Order of two Bloch levels at Γ in a face-centred cubic lattice with space group Fd3̄m

A particle in the infinite continuum has H = −∇² + V, with

V = 2 C₁ + 0.6 C₂ − 0.3 C₃
C₁ = sin(x + y) sin z + cos(x − y) cos z
C₂ = cos(2x + 2y) − cos(2x − 2y) + cyclic
C₃ = cos(3x + y + z) + cos(3x + y − z) + cos(3x − y + z) − cos(3x − y − z) + cyclic

Lengths are in units of a/2π and energies of (2πħ/a)²/2m, for a cube of side a. Reciprocal vectors G = (h, j, l) have integer entries that are all even or all odd, and |G|² = h² + j² + l².

At Bloch vector k = (0, 0, 0), sector A is even under (x, y, z) → (z, y, x), and odd under (y + π/2, −x, z + π/2). Sector B is even under (x, −z + π/2, −y + π/2) and (−x, y + π/2, z + π/2), and odd under (x + π/2, −y, z + π/2). Bound their lowest levels, E_A and E_B, and Δ = E_B − E_A. “+ cyclic” adds the two images, under x → y → z → x, of all the terms before it in its sum.

Bounds are rounded outwards (lower ones down, upper ones up). Percentages, and bounds on Δ for this V, come from the printed numbers.

Term by term V ≥ −(2×2 + 0.6×6 + 0.3×12) = −11.2, and subdividing the cell proves V ≥ v = −8.98.

Sector A has symmetrized waves of kinetic energy 3, 4, 11, …, of which eight are needed.

function | kinetic energy t | mean square
f₁ = sin(x + y) cos z + cos(x − y) sin z | 3 | 1/2
f₂ = sin 2x + sin 2y + sin 2z | 4 | 3/2
f₃ = sin(3x + y + z) − sin(3x + y − z) − sin(3x − y + z) − sin(3x − y − z) + cyclic | 11 | 6
f₄ = sin 2x sin 2y sin 2z | 12 | 1/8
f₅ = sin(3x + 3y + z) + sin(3x + 3y − z) − sin(3x − 3y + z) + sin(3x − 3y − z) + cyclic | 19 | 6
f₆ = cos 4x sin 2y + cos 4x sin 2z + cyclic | 20 | 3/2
f₇ = sin 4x cos 2y cos 2z + cyclic | 24 | 3/8
f₈ = sin(5x + y + z) + sin(5x + y − z) + sin(5x − y + z) − sin(5x − y − z) + cyclic | 27 | 6

C₁f₁ = (1/2) f₂ + (1/2) f₄
C₂f₁ = −(3/2) f₁ + (1/2) f₃ + (1/4) f₅
C₃f₁ = −f₂ − 3 f₄ + f₆ + f₇
Vf₁ = −0.9 f₁ + 1.3 f₂ + 0.3 f₃ + 1.9 f₄ + 0.15 f₅ − 0.3 f₆ − 0.3 f₇
C₁f₂ = (3/2) f₁ − (1/4) f₃
C₂f₂ = −2 f₂ − 6 f₄ + f₆
C₃f₂ = −3 f₁ + f₃ + f₅ + (1/2) f₈
Vf₂ = 3.9 f₁ − 1.2 f₂ − 0.8 f₃ − 3.6 f₄ − 0.3 f₅ + 0.6 f₆ − 0.15 f₈

So f₁ has energy θ = 3 − 0.9 = 2.1, and squared couplings (after normalization) w₂ = 1.3²×3 = 5.07, w₃ = 0.3²×12 = 1.08, w₄ = 1.9²/4 = 0.9025, w₅ = 0.15²×12 = 0.27, w₆ = 0.3²×3 = 0.27 and w₇ = 0.3²×(3/4) = 0.0675. Orthogonal to f₁ and f₂, H ≥ t + v ≥ 11 − 8.98 = 2.02. So E = −1.39 is a lower bound if the Schur complement of H − E on f₁ and f₂ is nonnegative. Each other function lowers that by at most the product of its couplings over t + v − E, which leaves 1/2 × [[a, b], [b, c]], with
a = 3.49 − 1.08/3.41 − 0.9025/4.41 − 0.27/11.41 − 0.27/12.41 − 0.0675/16.41 ≥ 2.919
c = 12.57 − 7.68/3.41 − 3.24/4.41 − 1.08/11.41 − 1.08/12.41 − 0.27/19.41 ≥ 9.387
|b| = |3.9 + 2.88/3.41 + 1.71/4.41 + 0.54/11.41 + 0.54/12.41| ≤ 5.224
As a > 0 and ac ≥ b², E_A ≥ −1.39. From above, f₁ + u f₂ has energy (2.1 + 7.8 u + 8.4 u²)/(1 + 3 u²), and u = −0.49 gives E_A ≤ 0.18.

Sector B starts at t = 3, 4, 8, …, of which 13 are needed.

function | t | mean square
g₁ = cos(x + y) cos z − sin(x − y) sin z | 3 | 1/2
g₂ = cos 2x | 4 | 1/2
g₃ = cos 2y cos 2z | 8 | 1/4
g₄ = sin(3x + y) sin z + cos(3x − y) cos z | 11 | 1/2
g₅ = sin(x + 3y) sin z − cos(x − 3y) cos z − cos(x + y) cos 3z − sin(x − y) sin 3z | 11 | 1
g₆ = cos 2x sin 2y sin 2z | 12 | 1/8
g₇ = cos(3x + 3y) cos z + sin(3x − 3y) sin z − sin(3x + y) sin 3z + cos(3x − y) cos 3z | 19 | 1
g₈ = sin(x + 3y) sin 3z + cos(x − 3y) cos 3z | 19 | 1/2
g₉ = sin 4x sin 2y + sin 4x sin 2z | 20 | 1/2
g₁₀ = cos 2x cos 4y + cos 2x cos 4z | 20 | 1/2
g₁₁ = cos 4x cos 2y cos 2z | 24 | 1/8
g₁₂ = sin 2x sin 4y cos 2z + sin 2x cos 2y sin 4z | 24 | 1/4
g₁₃ = cos(5x + y) cos z − sin(5x − y) sin z | 27 | 1/2

C₁g₁ = (1/2) g₂ + (1/2) g₃ + (1/2) g₆
C₂g₁ = (1/2) g₁ − g₄ + (1/2) g₇ − (1/2) g₈
C₃g₁ = g₂ + 2 g₃ − g₆ − g₉ + g₁₀ + g₁₁ − g₁₂
Vg₁ = 0.3 g₁ + 0.7 g₂ + 0.4 g₃ − 0.6 g₄ + 1.3 g₆ + 0.3 g₇ − 0.3 g₈ + 0.3 g₉ − 0.3 g₁₀ − 0.3 g₁₁ + 0.3 g₁₂
C₁g₂ = (1/2) g₁ + (1/2) g₄
C₂g₂ = −2 g₆ − g₉
C₃g₂ = g₁ − g₅ + g₇ + g₁₃
Vg₂ = 0.7 g₁ + g₄ + 0.3 g₅ − 1.2 g₆ − 0.3 g₇ − 0.6 g₉ − 0.3 g₁₃

Here θ = 3 + 0.3 = 3.3, and w₂ = 0.7² = 0.49, w₃ = 0.4²/2 = 0.08, w₄ = 0.6² = 0.36, w₆ = 1.3²/4 = 0.4225, w₇ = 0.3²×2 = 0.18, w₈ = 0.3² = 0.09, w₉ = 0.3² = 0.09, w₁₀ = 0.3² = 0.09, w₁₁ = 0.3²/4 = 0.0225 and w₁₂ = 0.3²/2 = 0.045. Keeping g₁ and g₂, with E = −1.01 below 8 − 8.98:
a = 4.31 − 0.08/0.03 − 0.36/3.03 − 0.4225/4.03 − 0.27/11.03 − 0.18/12.03 − 0.0675/16.03 ≥ 1.376
c = 5.01 − 1.18/3.03 − 0.36/4.03 − 0.18/11.03 − 0.36/12.03 − 0.09/19.03 ≥ 4.48
|b| = |0.7 + 0.6/3.03 + 0.39/4.03 + 0.18/11.03 + 0.18/12.03| ≤ 1.027
As a > 0 and ac ≥ b², E_B ≥ −1.01. From above, g₁ + u g₂ has energy (3.3 + 1.4 u + 4 u²)/(1 + u²), and u = −0.62 gives E_B ≤ 2.87.

So far −1.19 ≤ Δ ≤ 4.26, which leaves the order open. Now let P project on a sector's n functions of least kinetic energy, listed above or not. Ritz's upper bound ignores the rest. Schur's lower bound keeps the couplings to them, but lowers V to −8.98 among them. Aronszajn's lowers W = V + 8.98 ≥ 0 to WP(PWP)⁻¹PW, and also bounds the second level, which Temple's inequality needs.

sector | n | Ritz (upper) | Schur | Aronszajn | Temple | (upper − best lower)/splitting | time
A | 1 | 2.10 | −5.66 | −5.07 | no bound | 237% | 5 ms
A | 3 | −0.15 | −1.02 | −0.86 | −1.27 | 23% | 4 ms
A | 7 | −0.514 | −0.535 | −0.534 | −0.594 | 0.66% | 5 ms
A | 17 | −0.52952 | −0.52965 | −0.52964 | −0.53057 | 0.0040% | 5 ms
A | 39 | −0.52962413 | −0.52962415 | −0.52962415 | −0.52962432 | 6.6×10⁻⁷% | 7 ms
B | 1 | 3.30 | −5.04 | −4.99 | no bound | 274% | 4 ms
B | 3 | 2.86 | 1.04 | 1.21 | no bound | 55% | 3 ms
B | 8 | 2.57 | 2.43 | 2.44 | 1.91 | 4.3% | 3 ms
B | 19 | 2.4963 | 2.4935 | 2.4936 | 2.4574 | 0.089% | 3 ms
B | 42 | 2.4941033 | 2.4940975 | 2.4940977 | 2.4939183 | 0.00019% | 5 ms

Hence 3.02372183 ≤ Δ ≤ 3.02372745, and A is lower. Among all the levels at this k (uncertified), E_A is band 2 and E_B is shared by bands 4 to 6.

First-order perturbation theory gives Δ = 1.2. Second order gives 2.1 − 5.07/1 − 1.08/8 − 0.9025/9 − 0.27/16 − 0.27/17 − 0.0675/21 ≈ −3.241 for A, which is provably too low, by about 90% of |Δ|. For B it gives 3.3 − 0.49/1 − 0.08/5 − 0.36/8 − 0.4225/9 − 0.27/16 − 0.18/17 − 0.0675/21 ≈ 2.671, which is provably too high, by about 5.9% of |Δ|.

With λV in place of V, the two unrounded second-order sums predict Δ ≈ 1.2 λ + 4.713 λ².

λ | predicted | certified Δ
−1 | 3.51 | [0.153, 0.154]
0.25 | 0.595 | [0.559, 0.560]
0.5 | 1.78 | [1.35, 1.36]
1 | 5.91 | [3.02, 3.03]
2 | 21.3 | [6.11, 6.12]
4 | 80.2 | [10.5, 10.6]